Ground-state bootstrap of a Kerr oscillator with two-photon driving

A bosonic mode a has, with no cut-off on the number of quanta,
  H = 0.25a†³a³ − a†²a² − 2a†a + 0.25(a†² + a²).
Bound its lowest eigenvalue E₀ on both sides.

Bounds, including derived ones, are rounded outwards (lower ones down, upper ones up). Widths and growth factors come from the printed numbers.

Means are taken in a ground state, averaged over a → −a and complex conjugation, so they are real. The equation of motion is
  [a, H] = 0.75a†²a³ − 2a†a² + 0.5a† − 2a
For y(m, n) = ⟨a†ᵐaⁿ⟩, stationarity is the recursion
  0.75(m − n) y(m + 2, n + 2) + 0.25(m − n)(3m + 3n − 11) y(m + 1, n + 1) − 0.5n y(m + 1, n − 1) + 0.25(m − n)(m² + mn + n² − 7m − 7n − 2) y(m, n) + 0.5m y(m − 1, n + 1) − 0.25n(n − 1) y(m, n − 2) + 0.25m(m − 1) y(m − 2, n) = 0
Some of its first cases, as ⟨[O, H]⟩ = 0, are
  O = a²: 1.5⟨a†²a⁴⟩ − 2.5⟨a†a³⟩ − 6⟨a²⟩ + ⟨a†a⟩ + 0.5 = 0
  O = a†a³: 1.5⟨a†³a⁵⟩ + 0.5⟨a†²a⁴⟩ − 0.5⟨a⁴⟩ − 8.5⟨a†a³⟩ + 1.5⟨a†²a²⟩ + 1.5⟨a†a⟩ = 0
  O = a⁴: 3⟨a†²a⁶⟩ + ⟨a†a⁵⟩ − 14⟨a⁴⟩ + 2⟨a†a³⟩ + 3⟨a²⟩ = 0
  O = a†a⁵: 3⟨a†³a⁷⟩ + 7⟨a†²a⁶⟩ − 0.5⟨a⁶⟩ − 13⟨a†a⁵⟩ + 2.5⟨a†²a⁴⟩ + 5⟨a†a³⟩ = 0
No operator lowers the ground energy, so ⟨O†[H, O]⟩ ≥ 0:
  O = a: −0.75⟨a†³a³⟩ + 2⟨a†²a²⟩ − 0.5⟨a²⟩ + 2⟨a†a⟩ ≥ 0
  O = a†: 0.75⟨a†³a³⟩ + 0.25⟨a†²a²⟩ + 0.5⟨a²⟩ − 6⟨a†a⟩ − 2 ≥ 0
  O = a†a: −⟨a²⟩ ≥ 0
  O = a²: −1.5⟨a†⁴a⁴⟩ + 2.5⟨a†³a³⟩ − ⟨a†a³⟩ + 6⟨a†²a²⟩ − 0.5⟨a²⟩ ≥ 0
  O = a†²: 1.5⟨a†⁴a⁴⟩ + 9.5⟨a†³a³⟩ + ⟨a†a³⟩ − 3⟨a†²a²⟩ + 2.5⟨a²⟩ − 39⟨a†a⟩ − 12 ≥ 0

For a short certificate, H equals −15.9 + Σ v†Gv, where the positive pivots of G's Gaussian elimination show that it is a sum of squares:
  v = (a², a†a, 1), G = [0.0179, −0.09982, 0.51898; −0.09982, 0.5849, −3.031005; 0.51898, −3.031005, 15.85789], pivots ≈ 0.018, 0.028, 0.15
    v†Gv = −0.09982(a†³a + a†a³) + 0.6028a†²a² + 0.51898(a†² + a²) − 5.47711a†a + 15.85789
  v = (a†a², a, a†), G = [0.25, −0.9264, 0.09982; −0.9264, 3.435, −0.3688; 0.09982, −0.3688, 0.04211], pivots ≈ 0.25, 0.0021, 0.0017
    v†Gv = 0.25a†³a³ + 0.09982(a†³a + a†a³) − 1.6028a†²a² − 0.26898(a†² + a²) + 3.47711a†a + 0.04211
So E₀ ≥ −15.9.

By themselves, squares O†O with O above degree 3 add nothing, since their leading terms can't cancel. They count in the rows that impose both ⟨O†O⟩ ≥ 0 and ⟨O†[H, O]⟩ ≥ 0. The table has the least and greatest ⟨H⟩ that the constraints allow, for all O up to a degree, from exactly checked semidefinite duals. The width between them is relative to 5.18, the best upper bound's gain over the best coherent state, whose energy is about −10.296.

constraints | free moments | lower | upper | width | seconds
squares only | 9 | −15.568 | none | — | 0.01
both, degree 3 | 11 | −15.548 | −13.09 | 0.47 | 0.04
both, degree 4 | 14 | −15.523 | −13.56 | 0.38 | 0.08
both, degree 5 | 17 | −15.521 | −15.17 | 0.068 | 0.1
both, degree 6 | 20 | −15.47358858 | −15.17 | 0.059 | 0.2
both, degree 7 | 23 | −15.47358858 | −15.444 | 0.0057 | 0.4
both, degree 8 | 26 | −15.47358858 | −15.47358857 | 1.9×10⁻⁹ | 0.9

A trial state with 70 oscillator states gives E₀ ≤ −15.47358857. With constraints left out at degree 7, and a looser tolerance that alone can cost up to 6×10⁻⁸, each bound's distance from the opposite end of the best interval, [−15.47358858, −15.47358857], grows by the factor in brackets:

restriction | lower | upper
O above degree 3 only annihilates | −15.523 (×4.9×10⁶) | −13.46 (×68)
O above degree 3 has at most one creation operator | −15.522 (×4.8×10⁶) | −13.57 (×64)
⟨O†[H, O]⟩ ≥ 0 only to degree 6, stationarity kept | −15.47358860 (×3.0) | −15.17 (×10)
⟨O†O⟩ only to degree 6 | −15.47358859 (×2.0) | −15.36 (×3.8)

With ⟨H⟩ at most the trial state's energy, the constraints bound other means, beside uncertified values.

mean of | certified at degree 7 | an optimum with squares only
a†a | [4.93892, 4.93893] | 4.80
a†²a² | [19.71290, 19.71291] | 18.53
a†² + a² | [−3.56426, −3.56425] | −3.80

The best coherent state, rounded to a = 1.9i, gives E₀ ≤ −10.295. On the Fock states |3⟩, |5⟩, |7⟩,
  H = [−10.5, 0.5√5, 0; 0.5√5, −15, 0.25√42; 0, 0.25√42, −3.5],
and the vector (−0.22, 1, −0.14) gives E₀ ≤ −15.4703. The ratio ⟨a†²a²⟩/⟨a†a⟩² is in [0.8081, 0.8082], so the number distribution is narrower than Poisson's.